A one-dimensional cluster ABCD with contact forces

The real line holds one particle A of mass 9, one particle B of mass 3, one particle C of mass 1 and a fixed centre D. H = Σpᵢ²/2mᵢ + Σgᵢⱼδ(xᵢ − xⱼ) over six pairs (ħ = 1), where g(AB) = −4, g(AC) = −1, g(AD) = 0, g(BC) = 0, g(BD) = −2 and g(CD) = −2. Is ABCD stable, and where is the bottom E of its spectrum?

Decimal bounds, including those on the margin of stability, are rounded outwards (lower ones down, upper ones up). Percentages come from the printed bounds.

A pair of reduced mass μ has the cusp exp(−κ|x|), with κ = −μg: κ(AB) = 4 × 9/4 = 9, κ(AC) = 1 × 9/10 = 9/10, κ(AD) = 0 × 9 = 0, κ(BC) = 0 × 3/4 = 0, κ(BD) = 2 × 3 = 6 and κ(CD) = 2 × 1 = 2. So AB is bound at −½ × 9 × 4 = −18, AC is bound at −½ × 9/10 × 1 = −9/20, BD is bound at −½ × 6 × 2 = −6 and CD is bound at −½ × 2 × 2 = −2.

Share each particle's kinetic energy equally among its attractive pairs (two for A, two for B, two for C), which then have reduced masses μ(AB) = 9/2, μ(AC) = 9/5, μ(BD) = 6 and μ(CD) = 2. That gives E ≥ −Σμg²/2 = −529/10 = −52.9000.

Barta: E is at least the least Hψ/ψ of any positive ψ. The product ψ of the six cusps cancels every δ, and decays in each gap at the rate a = Σκ of the pairs spanning it. With vᵢ = −∂ᵢ ln ψ/mᵢ, the twelve orderings up to reflection have
ordering | a | v | Hψ/ψ = −Σ½mv² | probability, rounded to sum to 1
ABCD | 99/10, 69/10, 8 | −11/10, 1, −11/10, 0 | −151/20 | 0.0751
ABDC | 99/10, 69/10, 29/10 | −11/10, 1, 0, 29/10 | −223/20 | 0.2070
ACBD | 99/10, 11, 8 | −11/10, −11/10, 1, 0 | −151/20 | 0.0471
ACDB | 99/10, 11, 15 | −11/10, −11/10, 0, 5 | −871/20 | 0.0251
ADBC | 99/10, 179/10, 29/10 | −11/10, 0, 5, 29/10 | −943/20 | 0.0798
ADCB | 99/10, 179/10, 15 | −11/10, 0, 29/10, 5 | −943/20 | 0.0154
BACD | 15, 69/10, 8 | −5, 9/10, −11/10, 0 | −167/4 | 0.0495
BADC | 15, 69/10, 29/10 | −5, 9/10, 0, 29/10 | −907/20 | 0.1367
BCAD | 15, 179/10, 8 | −5, −29/10, 11/10, 0 | −943/20 | 0.0191
BDAC | 15, 11, 29/10 | −5, 0, 9/10, 29/10 | −907/20 | 0.0857
CABD | 29/10, 11, 8 | −29/10, −9/10, 1, 0 | −187/20 | 0.1607
CBAD | 29/10, 179/10, 8 | −29/10, −5, 11/10, 0 | −943/20 | 0.0988
The least value, in ADBC, ADCB, BCAD and CBAD, proves E ≥ −943/20 = −47.1500. The probabilities go as 1/Πa, and averaging with their unrounded values gives E ≤ −28.0267.

The v need not be a gradient. Squaring ∂ᵢ + mᵢvᵢ proves E ≥ −max Σ½mv² whenever the separation speeds of two neighbours, before and after their exchange, add up to at least −2g: 8 for AB, 2 for AC, 0 for AD, 0 for BC, 4 for BD and 4 for CD. The centre D keeps v = 0. The optimum rounds to this, with v reversed and negated in mirror images.
ordering | v | Σ½mv²
ABCD | −2.7, 0.84, −0.88, 0 | 34.2506
ABDC | −2.55, 0.35, 0, 3.12 | 34.3122
ACBD | −2.69, −1.89, −0.17, 0 | 34.39185
ACDB | −1.57, −1.53, 0, 3.83 | 34.26585
ADBC | −0.81, 0, 4.35, 2.48 | 34.4114
ADCB | −0.82, 0, 2.47, 4.34 | 34.32965
BACD | −4.69, −0.23, −1.58, 0 | 34.4804
BADC | −4.42, 0.68, 0, 2.42 | 34.3136
BCAD | −4.33, −2.53, 0.82, 0 | 34.3496
BDAC | −4.38, 0, 0.68, 2.64 | 34.3422
CABD | −3.67, −2.47, 0.38, 0 | 34.4051
CBAD | −2.54, −4.34, 0.81, 0 | 34.43165
In BADC, for instance, BA has 5.1 + 2.9 = 8 with ABDC, AD has −0.68 + 0.68 = 0 with BDAC and DC has 2.42 + 1.58 = 4 with BACD. Hence E ≥ −34.4804.

For an upper bound, let the rate in a gap depend freely on the two groups that it separates: a = 14.8 for A–BCD, 13.6 for B–ACD, 2.8 for C–ABD, 13.6 for D–ABC, 12.3 for AB–CD, 16 for AC–BD and 16.4 for AD–BC.
ordering | probability, rounded to sum to 1 | v | Σ½mv² | contacts Σga
ABCD | 0.0322 | −74/45, 5/6, −1.3, 0 | 14.06 | −59.2 − 27.2 = −86.4
ABDC | 0.1563 | −74/45, 5/6, 0, 2.8 | 17.13 | −59.2 − 24.6 − 5.6 = −89.4
ACBD | 0.0247 | −74/45, −1.2, 0.8, 0 | 13.85 | −14.8 − 27.2 = −42
ACDB | 0.0247 | −74/45, −1.2, 0, 68/15 | 43.72 | −14.8 − 32 − 27.2 = −74
ADBC | 0.1173 | −74/45, 0, 68/15, 2.8 | 46.92 | −32.8
ADCB | 0.0242 | −74/45, 0, 2.8, 68/15 | 46.92 | −32.8
BACD | 0.0350 | −68/15, 13/90, −1.3, 0 | 31.77 | −54.4 − 12.3 − 27.2 = −93.9
BADC | 0.1701 | −68/15, 13/90, 0, 2.8 | 34.84 | −54.4 − 5.6 = −60
BCAD | 0.0263 | −68/15, −2.8, 14/45, 0 | 35.18 | −16.4
BDAC | 0.1308 | −68/15, 0, 22/15, 2.8 | 44.43 | −27.2 − 2.8 = −30
CABD | 0.1308 | −2.8, −22/15, 0.8, 0 | 14.56 | −2.8 − 64 − 27.2 = −94
CBAD | 0.1276 | −2.8, −68/15, 14/45, 0 | 35.18 | −65.6
The unrounded entries give E ≤ −31.4243, and sums of 3, 8 and 24 such functions give −31.8569, −32.1636 and −32.2414 (1.2 s).

Against E ≤ −32.2414, relative gaps are 64% for shared kinetic energy, 46% for Barta and 6.6% for the unrounded v, whose bound is −34.3628 (30 ms). Uncertified, the optimum's multipliers (and the trial state) give probability 0.195 (0.169) to BADC, 0.113 (0.146) to ABDC and 0.161 (0.144) to BDAC, the trial state's three likeliest orderings, while ⟨δ⟩ is 10.37 (9.93) for AB, 2.34 (2.38) for AC, 5.60 (7.85) for AD, 2.19 (2.21) for BC, 9.87 (8.55) for BD and 2.59 (2.67) for CD.

The same bound on the fragments gives thresholds of at least −30.5866 for C + ABD, −20 for AB + CD, at least −18.4613 for D + ABC, −8 for A + BCD, −129/20 for AC + BD, at least −3.3849 for B + ACD and 0 for AD + BC. So ABCD is stable, by at least 1.6548, or about 5.1% of |E|.